Slicing a valley into transverse oscillators

(a) A particle in two dimensions has H = −∇² + V with V = x⁴/2 + 4x² + 16x²y² (ħ²/2m = 1). E₀ is its lowest energy. Bound E₀ from below by solving for y at fixed x, and from above by a trial state.
(b) As in (a), with V = x⁴ + 4x² + 16x²y².

Bounds are rounded outwards (lower ones down, upper ones up). Gaps and percentages come from the rounded numbers as printed.

(a) At fixed x the y oscillator has energy at least 4|x|. So E₀ is at least the lowest level of a particle on the line, for which now V = x⁴/2 + 4x² + 4x on x > 0, reflected evenly. Its ground state is even, so work on x > 0. For real W(x), integrating ‖ψ′ + Wψ‖² by parts gives H = A†A + U, with A = d/dx + W and U = V + W′ − W² (W(0) = 0 leaves no boundary term). As A†A ≥ 0, E₀ ≥ inf U, and a number lies under U if the difference can be written with no negative term.

With W = ax, U = x⁴/2 + (4 − a²)x² + 4x + a, and inf U is largest near a = 2.79. For W = 8x/3,
  W′ = 8/3 and W² = 64x²/9
  U = x⁴/2 − 28x²/9 + 4x + 8/3
  U − 8/3 = x⁴/2 − 28x²/9 + 4x = x(x − 3/2)²(x/2 + 3/2) + 19x²/72 + 5x/8 ≥ 0
so E₀ ≥ 8/3 > 2.66.

With W = bx² + ax, U = (1/2 − b²)x⁴ − 2abx³ + (4 − a²)x² + (2b + 4)x + a, and inf U is largest near a = 3.31 and b = −0.707. For W = 13x/4 − 7x²/12,
  W′ = 13/4 − 7x/6 and W² = 49x⁴/144 − 91x³/24 + 169x²/16
  U = 23x⁴/144 + 91x³/24 − 105x²/16 + 17x/6 + 13/4
  U − 13/4 = 23x⁴/144 + 91x³/24 − 105x²/16 + 17x/6 = x(x − 1)²(23x/144 + 1/9) + 4x(x − 13/16)² + 47x/576 ≥ 0
so E₀ ≥ 13/4 = 3.25.

Upper bound, in the plane. Under ψ², let x and y be independent Gaussians with variances α and β, and means 0. The Gaussian has ⟨H⟩ = 1/(4α) + 1/(4β) + 3α²/2 + 4α + 16αβ, and α = 1/6 and β = 1/3 give E₀ ≤ 3/2 + 3/4 + 17/24 + 8/9 = 277/72 < 3.85.

So 3.25 ≤ E₀ ≤ 3.85, a gap of 16% of the zero-point energy. Numerically (uncertified) E₀ ≈ 3.729. On the same scale the lower bounds 2.66 and 3.25 miss it by 29% and 13%, and the upper by 3.2%. The problem on the line has its level near 3.507, so slicing causes 46% of the best lower bound's miss.

(b) At fixed x the y oscillator has energy at least 4|x|. So E₀ is at least the lowest level of a particle on the line, for which now V = x⁴ + 4x² + 4x on x > 0, reflected evenly.

With W = ax, U = x⁴ + (4 − a²)x² + 4x + a, and inf U is largest near a = 2.96. For W = 23x/8,
  W′ = 23/8 and W² = 529x²/64
  U = x⁴ − 273x²/64 + 4x + 23/8
  U − 23/8 = x⁴ − 273x²/64 + 4x = x²(x − 1)² + 2x(x − 4/3)² + 13x²/192 + 4x/9 ≥ 0
so E₀ ≥ 23/8 > 2.87.

With W = bx² + ax, U = (1 − b²)x⁴ − 2abx³ + (4 − a²)x² + (2b + 4)x + a, and inf U is largest near a = 3.37 and b = −0.895. For W = 10x/3 − 2x²/3,
  W′ = 10/3 − 4x/3 and W² = 4x⁴/9 − 40x³/9 + 100x²/9
  U = 5x⁴/9 + 40x³/9 − 64x²/9 + 8x/3 + 10/3
  U − 10/3 = 5x⁴/9 + 40x³/9 − 64x²/9 + 8x/3 = x(x − 2/3)²(5x/9 + 113/27) + x(x − 8/9)² + 4x/243 ≥ 0
so E₀ ≥ 10/3 > 3.33.

Upper bound, in the plane. The Gaussian has ⟨H⟩ = 1/(4α) + 1/(4β) + 3α² + 4α + 16αβ, and α = 1/6 and β = 1/3 give E₀ ≤ 3/2 + 3/4 + 3/4 + 8/9 = 35/9 < 3.89.

So 3.33 ≤ E₀ ≤ 3.89, a gap of 15% of the zero-point energy. Numerically (uncertified) E₀ ≈ 3.773. On the same scale the lower bounds 2.87 and 3.33 miss it by 24% and 12%, and the upper by 3.1%. The problem on the line has its level near 3.551, so slicing causes 50% of the best lower bound's miss.